Contact forces on a line: energy bounds for ABCD with masses 1 : 2 : 1 : 2

Particles on a continuous line, at zero total momentum, have H = Σpᵢ²/2mᵢ − Σgᵢⱼ δ(xᵢ − xⱼ), with ħ = 1, masses m_A = 1, m_B = 2, m_C = 1 and m_D = 2, and couplings g_AB = 4, g_AC = 3, g_AD = 1, g_BC = 2, g_BD = 2 and g_CD = 1. Bound the bottom E of the spectrum of ABCD, and test its stability.

Bounds given as decimals are rounded outwards (lower ones down, upper ones up), and decimal values of ε down. Percentages come from the printed numbers.

Pairs. If the kinetic energy is shared out as Σaᵢⱼpᵢⱼ², with pᵢⱼ conjugate to xᵢ − xⱼ, each attractive pair contributes at least −g²/4a. With μ the reduced mass, the naive a = 1/(6μ) drops the pairs' overall motion, and Hall and Post's a = (mᵢ + mⱼ)/(2μΣm) does not. Their optimized version also mixes spectators' momenta into each pᵢⱼ (particles are numbered alphabetically). Percentages are gaps to the best upper bound, relative to its size.
The attractive pairs AB, AC, AD, BC, BD and CD get a = (1/4, 1/3, 1/4, 1/4, 1/6, 1/4) and E ≥ −16 − 27/4 − 1 − 4 − 6 − 1 = −139/4 (103%), or a = (3/8, 1/3, 3/8, 3/8, 1/3, 3/8) and E ≥ −32/3 − 27/4 − 2/3 − 8/3 − 3 − 2/3 = −293/12 (43%). With p₁₂ = (p₁ − p₂)/2 − (5/58)p₃ − (5/29)p₄, p₁₃ = (p₁ − p₃)/2 + (11/90)p₂ + (7/90)p₄, p₁₄ = (p₁ − p₄)/2 + (5/88)p₂ + (3/44)p₃, p₂₃ = (p₂ − p₃)/2 + (1/5)p₁ + (17/80)p₄, p₂₄ = (p₂ − p₄)/2 + (15/68)p₁ + (11/68)p₃ and p₃₄ = (p₃ − p₄)/2 − (1/102)p₁ − (1/17)p₂, the shares can be a = (0.5806, 0.5480, 0.1797, 0.3420, 0.3150, 0.1931), rounded down, and E ≥ −19.78 (16%).

Orderings. Cut space into the orderings of the particles, and split each contact's g into shares y and y′ for the two orderings that meet there. In one ordering, give the particles numbers u that step up by y from left to right. Completing the squares |∂ᵢΨ + 2mᵢuᵢΨ|², with Σmu shifted to 0, absorbs those shares and leaves the energy ε = −2[Σmu² − (Σmu)²/Σm], so E ≥ min ε. One choice is y = g/2. Another is Barta's, 2mᵢuᵢ = −∂ᵢ ln ψ for ψ = exp(−Σκᵢⱼ|xᵢ − xⱼ|) with κ = μg, and then ε is ψ's local energy. Mirror images are counted together.
Here κ = 8/3 (AB), 3/2 (AC), 2/3 (AD), 4/3 (BC), 2 (BD) and 2/3 (CD).
ordering | ε for y = g/2 | 2mu from ψ | its ε
ABCD | −53/3 | −29/6, −2/3, 13/6, 10/3 | −203/12
ABDC | −63/4 | −29/6, −2/3, 2, 7/2 | −227/12
ACBD | −71/4 | −29/6, −1/2, 2, 10/3 | −187/12
ACDB | −149/12 | −29/6, −1/2, −2/3, 6 | −251/12
ADBC | −101/12 | −29/6, −2, 10/3, 7/2 | −259/12
ADCB | −7 | −29/6, −2, 5/6, 6 | −793/36
BACD | −143/4 | −6, 1/2, 13/6, 10/3 | −57/4
BADC | −53/3 | −6, 1/2, 2, 7/2 | −65/4
BCAD | −245/12 | −6, −5/6, 7/2, 10/3 | −73/4
BDAC | −149/12 | −6, 2/3, 11/6, 7/2 | −203/12
CABD | −389/12 | −7/2, −11/6, 2, 10/3 | −139/12
CBAD | −23 | −7/2, −10/3, 7/2, 10/3 | −641/36
Halving is limited by BACD, where u = (0, 2, 7/2, 4) and E ≥ −2[193/4 − (27/2)²/6] = −143/4 (109%). Barta's choice is limited by ADCB, and gives E ≥ −793/36 (29%).

Best shares. Maximizing min ε, with y + y′ ≥ g at each contact, is a convex problem, whose solution is rounded here. The last column compares its multipliers with the orderings' probabilities in the best one-term trial state, each rounded so that they add up to 1.
ordering | y | ε | probability
ABCD | 2.219, 1.171, −0.047 | −17.17 | 0.092 / 0.094
ABDC | 2.094, 0.766, 1.047 | −17.17 | 0.106 / 0.097
ACBD | 2.051, 0.829, 0.582 | −17.16 | 0.091 / 0.096
ACDB | 1.921, 0.214, 1.418 | −17.18 | 0.068 / 0.059
ADBC | 1.552, 1.234, 0.938 | −17.17 | 0.093 / 0.083
ADCB | 1.59, 0.786, 1.062 | −17.17 | 0.056 / 0.050
BACD | 1.781, 1.003, −0.176 | −17.17 | 0.068 / 0.074
BADC | 1.906, 0.206, 1.176 | −17.17 | 0.078 / 0.076
BCAD | 0.992, 1.997, −0.59 | −17.17 | 0.062 / 0.063
BDAC | 1.493, 0.794, 1.079 | −17.16 | 0.079 / 0.077
CABD | 0.949, 1.702, 0.507 | −17.17 | 0.106 / 0.126
CBAD | 1.008, 2.298, −0.552 | −17.17 | 0.101 / 0.105
So E ≥ −17.18, and with six decimals in y, E ≥ −17.165 (0.44%, 0.1 s).

Upper bounds. The state exp(−Σ c × gap between neighbours) is continuous if each rate c depends only on the two groups that the gap separates, and an ordering then has weight Π1/c, as does its mirror image.
Barta's ψ has c = 29/6 (A|BCD), 6 (B|ACD), 7/2 (C|ABD), 10/3 (D|ABC), 11/2 (AB|CD), 16/3 (AC|BD) and 41/6 (AD|BC), and the weighted mean of its ε gives E ≤ −16.94. Rates (4.7, 6, 3.6, 3.7, 5.7, 5.6, 6.7) give −17.038, and a sum of six such terms gives −17.089 (5.8 s).

Result. The same method bounds the fragments, whose energies are the break-up thresholds. For the whole cluster, −17.165 ≤ E ≤ −17.089. The thresholds obey E(ABC) ≥ −11.447, E(ABD) ≥ −9.090, E(CD) + E(AB) ≥ −5.667 and E(BCD) ≥ −4.576, and the rest are no lower than the last, so ABCD is stable by at least 5.6.